Anticommutation bounds for Ising bonds with mixed axes on a cuboctahedron

With Pauli matrices X, Y, Z on 12 sites, H is the sum of
3XᵢXⱼ on i–j = 1–3, 1–7, 2–8, 2–9, 3–4, 4–5, 5–6, 6–7, 8–12, 9–10, 10–11, 11–12
2ZᵢZⱼ on i–j = 1–2, 1–6, 2–3, 3–5, 4–9, 4–10, 5–11, 6–11, 7–8, 7–12, 8–9, 10–12
Bound its lowest eigenvalue E₀.

Bounds, including those on the stars' eigenvalues, are rounded outwards (lower ones down, upper ones up). Percentages come from the printed bounds.

The 24 terms alone give E₀ ≥ −12×3 − 12×2 = −60. If strings P anticommute in pairs, (Σ cP)² = Σ c². Split H into such groups, and add up their minima:
  3X₁X₃ + 2Z₃Z₅ ≥ −√13
  3X₁X₇ + 2Z₇Z₁₂ ≥ −√13
  3X₂X₈ + 2Z₈Z₉ ≥ −√13
  3X₂X₉ + 2Z₁Z₂ ≥ −√13
  3X₃X₄ + 2Z₂Z₃ ≥ −√13
  3X₄X₅ + 2Z₄Z₁₀ ≥ −√13
  3X₅X₆ + 2Z₁Z₆ ≥ −√13
  3X₆X₇ + 2Z₇Z₈ ≥ −√13
  3X₈X₁₂ + 2Z₁₀Z₁₂ ≥ −√13
  3X₉X₁₀ + 2Z₄Z₉ ≥ −√13
  3X₁₀X₁₁ + 2Z₅Z₁₁ ≥ −√13
  3X₁₁X₁₂ + 2Z₆Z₁₁ ≥ −√13
So E₀ ≥ −12×√13 ≥ −43.267.

Or split H into stars, each with half of each of one site's bonds. Their lowest eigenvalues are at least −3.606 for {1…12}, so E₀ ≥ −43.272.

From above, take a stabilizer state with X₁X₃ = X₁X₇ = X₂X₈ = X₂X₉ = X₃X₄ = X₄X₅ = X₅X₆ = X₈X₁₂ = X₉X₁₀ = X₁₀X₁₁ = −1. Then X₆X₇ = X₁X₃·X₁X₇·X₃X₄·X₄X₅·X₅X₆ = −1 and X₁₁X₁₂ = X₂X₈·X₂X₉·X₈X₁₂·X₉X₁₀·X₁₀X₁₁ = −1. The other 12 terms average 0, as each anticommutes with one of these (Z₁Z₂ with X₁X₃, Z₁Z₆ with X₁X₃, Z₂Z₃ with X₁X₃, Z₃Z₅ with X₁X₃, Z₄Z₉ with X₂X₉, Z₄Z₁₀ with X₃X₄, Z₅Z₁₁ with X₄X₅, Z₆Z₁₁ with X₅X₆, …). So E₀ ≤ −12×3 = −36.

A Lanczos vector on 4096 states certifies E₀ ≤ −38.15839. Relative to that upper bound, the groups are 13% off, the stars 13% and the stabilizer state 5.7%. A moment bound minimizes ⟨H⟩ requiring only ⟨O†O⟩ ≥ 0, for O in the span of 1 and:
  the 36 single Paulis (16 moments after symmetry): no gain over −60
  the 24 terms, knowing only which anticommute (Lovász): E₀ ≥ −43.267, 13% off
  the terms, with their true products (41 moments): E₀ ≥ −43.267, 13% off
  + all strings on a site or bond (209 moments, 0.1 s): E₀ ≥ −39.065, 2.4% off
  + products of touching terms (351 moments, 0.4 s): E₀ ≥ −38.282, 0.32% off
  + products of any two terms (1083 moments, 8 s): E₀ ≥ −38.1627, 0.011% off

Uncertified means of each type of term:
term | Lovász | last relaxation | a ground state
XX | −0.832 | −0.925 | −0.925
ZZ | −0.555 | −0.203 | −0.202